Handy–Bessis bounds for the well x⁸ + 8x⁵

A particle on the whole line has H = p² + V, with V = x⁸ + 8x⁵ and ħ = 2m = 1. Bound the lowest level, E₀.

Bounds, including derived ones, are rounded outwards (lower ones down, upper ones up). Widths come from the printed numbers.

The lowest state has no node, so μₜ = ∫xᵗψ dx are the moments of a positive measure. For a test function h, (H − E)h = R with
  R = −h″ + (x⁸ + 8x⁵ − E)h.
At E = E₀, ∫Rψ dx = 0. Taking h = xᵗ gives
  μₜ₊₈ + 8μₜ₊₅ − Eμₜ − t(t − 1)μₜ₋₂ = 0
With μ₀ = 1, in terms of E, μ₁, μ₂, μ₃, μ₅, μ₆ and μ₇,
  μ₈ = E − 8μ₅
  μ₉ = Eμ₁ − 8μ₆
  μ₁₀ = 2 + Eμ₂ − 8μ₇
  μ₁₁ = −8E + 6μ₁ + Eμ₃ + 64μ₅

Their Hankel matrix must be positive. For instance,
  μ₆μ₈ − μ₇² = Eμ₆ − 8μ₅μ₆ − μ₇² ≥ 0
  μ₈μ₁₀ − μ₉² = 2E + E²μ₂ − 16μ₅ − 8Eμ₇ − E²μ₁² + 16Eμ₁μ₆ − 8Eμ₂μ₅ + 64μ₅μ₇ − 64μ₆² ≥ 0
Where that fails, some h has R > 0, which the integral above forbids at E₀. At E = −34,
  h = x⁶ + 5x⁵ + 7x⁴ + x³ + x² + 9.15x + 6.58
  h″ = 30x⁴ + 100x³ + 84x² + 6x + 2
  R = x¹⁴ + 5x¹³ + 7x¹² + 9x¹¹ + 41x¹⁰ + 65.15x⁹ + 14.58x⁸ + 8x⁷ + 107.2x⁶ + 222.64x⁵ + 208x⁴ − 66x³ − 50x² + 305.1x + 221.72
R is positive, with minimum 0.16 at x ≈ −1.70. As h > 0 too, the local energy E + R/h exceeds E, and E₀ > −34 (Barta).
At E = −20,
  h = x⁸ + 9x⁷ + 32x⁶ + 57x⁵ + 54.3x⁴ + 31.2x³ + 19x² + 14.33x + 5.375
  h″ = 56x⁶ + 378x⁵ + 960x⁴ + 1140x³ + 651.6x² + 187.2x + 38
  R = x¹⁶ + 9x¹⁵ + 32x¹⁴ + 65x¹³ + 126.3x¹² + 287.2x¹¹ + 475x¹⁰ + 448.73x⁹ + 274.975x⁸ + 332x⁷ + 698.64x⁶ + 805x⁵ + 126x⁴ − 516x³ − 271.6x² + 99.4x + 69.5
R is positive, with minimum 0.013 at x ≈ −1.96. Here h changes sign at x ≈ −2.12 and −1.19. Kept only where h < 0, so that hR < 0, the test function is a trial state of energy below E, so E₀ < −20.
The table has the best bounds found as more moments are used, each with an exactly checked h. Diagonalization guides the search for E. The interval's width is relative to the first excitation energy, E₁ − E₀ ≈ 23.6.

moments up to | matrix size | E₀ | width | seconds
x⁸ | 5 | ≥ −44 | — | 0.03
x¹⁰ | 6 | ≥ −44 | — | 0.03
x¹² | 7 | ≥ −36 | — | 0.04
x¹⁴ | 8 | [−32.6, 2] | 1.5 | 0.05
x¹⁶ | 9 | [−32.4, −21] | 0.48 | 0.05
x²⁰ | 11 | [−28.9, −25.2] | 0.16 | 0.08
x²⁴ | 13 | [−28.6, −27.60] | 0.042 | 0.1
x²⁸ | 15 | [−27.98, −27.72] | 0.011 | 0.1
x³² | 17 | [−27.942, −27.876] | 0.0028 | 0.2
x⁴⁰ | 21 | [−27.9011, −27.8974] | 1.6×10⁻⁴ | 0.4

Any positive factor may multiply both the measure and the test function, which changes the recursion. With moments up to x²⁴, and factors scaled to the diagonalized state's size:

factor | E₀ | width
exp(−0.04x²) | [−28.6, −27.60] | 0.042
exp(−0.1x²) | [−28.6, −27.58] | 0.043
exp(−0.2x²) | [−28.5, −27.52] | 0.042
exp(−0.007x⁴) | [−28.5, −27.62] | 0.037
exp(−0.02x⁴) | [−28.5, −27.63] | 0.037
exp(−0.04x⁴) | [−28.28, −27.61] | 0.028

With the factor exp(−0.04x⁴),
  R = −h″ + 0.32x³h′ + (x⁸ − 0.0256x⁶ + 8x⁵ + 0.48x² − E)h
  μₜ₊₈ − 0.0256μₜ₊₆ + 8μₜ₊₅ + 0.16(2t + 3)μₜ₊₂ − Eμₜ − t(t − 1)μₜ₋₂ = 0

moments up to | E₀ with this factor | width | seconds
x⁸ | ≥ −44 | — | 0.02
x¹⁰ | [−42, 28] | 3.0 | 0.05
x¹² | [−37, −1] | 1.5 | 0.06
x¹⁴ | [−31.4, −1] | 1.3 | 0.06
x¹⁶ | [−31.1, −20] | 0.47 | 0.08
x²⁰ | [−29.0, −26.4] | 0.11 | 0.1
x²⁴ | [−28.28, −27.61] | 0.028 | 0.2
x²⁸ | [−27.96, −27.79] | 0.0072 | 0.2
x³² | [−27.926, −27.887] | 0.0017 | 0.3
x⁴⁰ | [−27.9006, −27.89873] | 7.9×10⁻⁵ | 0.5

Let E* be the lowest level for V = x⁸ + 4x⁵. With test functions exp(−0.04x⁴) h,
  R = −h″ + 0.32x³h′ + (x⁸ − 0.0256x⁶ + 4x⁵ + 0.48x² − E)h
  μₜ₊₈ − 0.0256μₜ₊₆ + 4μₜ₊₅ + 0.16(2t + 3)μₜ₊₂ − Eμₜ − t(t − 1)μₜ₋₂ = 0
  μ₈ = (625E − 300μ₂ − 2500μ₅ + 16μ₆)/625
  μ₉ = (625Eμ₁ − 500μ₃ − 2500μ₆ + 16μ₇)/625
  μ₁₀ = (781250 + 10000E − 4800μ₂ + 390625Eμ₂ − 437500μ₄ − 40000μ₅ + 256μ₆ − 1562500μ₇)/390625
At E = −3,
  h = x⁶ + 3x⁵ − 3x³ + 3x² + 4x + 4.7
  h′ = 6x⁵ + 15x⁴ − 9x² + 6x + 4
  h″ = 30x⁴ + 60x³ − 18x + 6
  R = x¹⁴ + 3x¹³ − 0.0256x¹² + 0.9232x¹¹ + 15x¹⁰ + 4.0768x⁹ − 4.9768x⁸ + 18.1376x⁷ + 18.87968x⁶ + 23.48x⁵ − 26.64x⁴ − 65.8x³ + 11.256x² + 30x + 8.1
R is positive, with minimum 0.65 at x ≈ −1.35. Also h > 0, so E* > −3.
At E = 3,
  h = x⁴ − 10x³ + 26x² + 40x − 60
  h′ = 4x³ − 30x² + 52x + 40
  h″ = 12x² − 60x + 52
  R = x¹² − 10x¹¹ + 25.9744x¹⁰ + 44.256x⁹ − 100.6656x⁸ + 102.976x⁷ + 163.296x⁶ − 254.4x⁵ + 26.12x⁴ + 62x³ − 118.8x² − 60x + 128
R is positive, with minimum 4.6 at x ≈ 0.937. Here h changes sign at x ≈ −1.67 and 1.05, so E* < 3.
Moments up to x⁴⁰ put E* in [−0.67778, −0.67758], and E* − E₀ in [27.22095, 27.22302].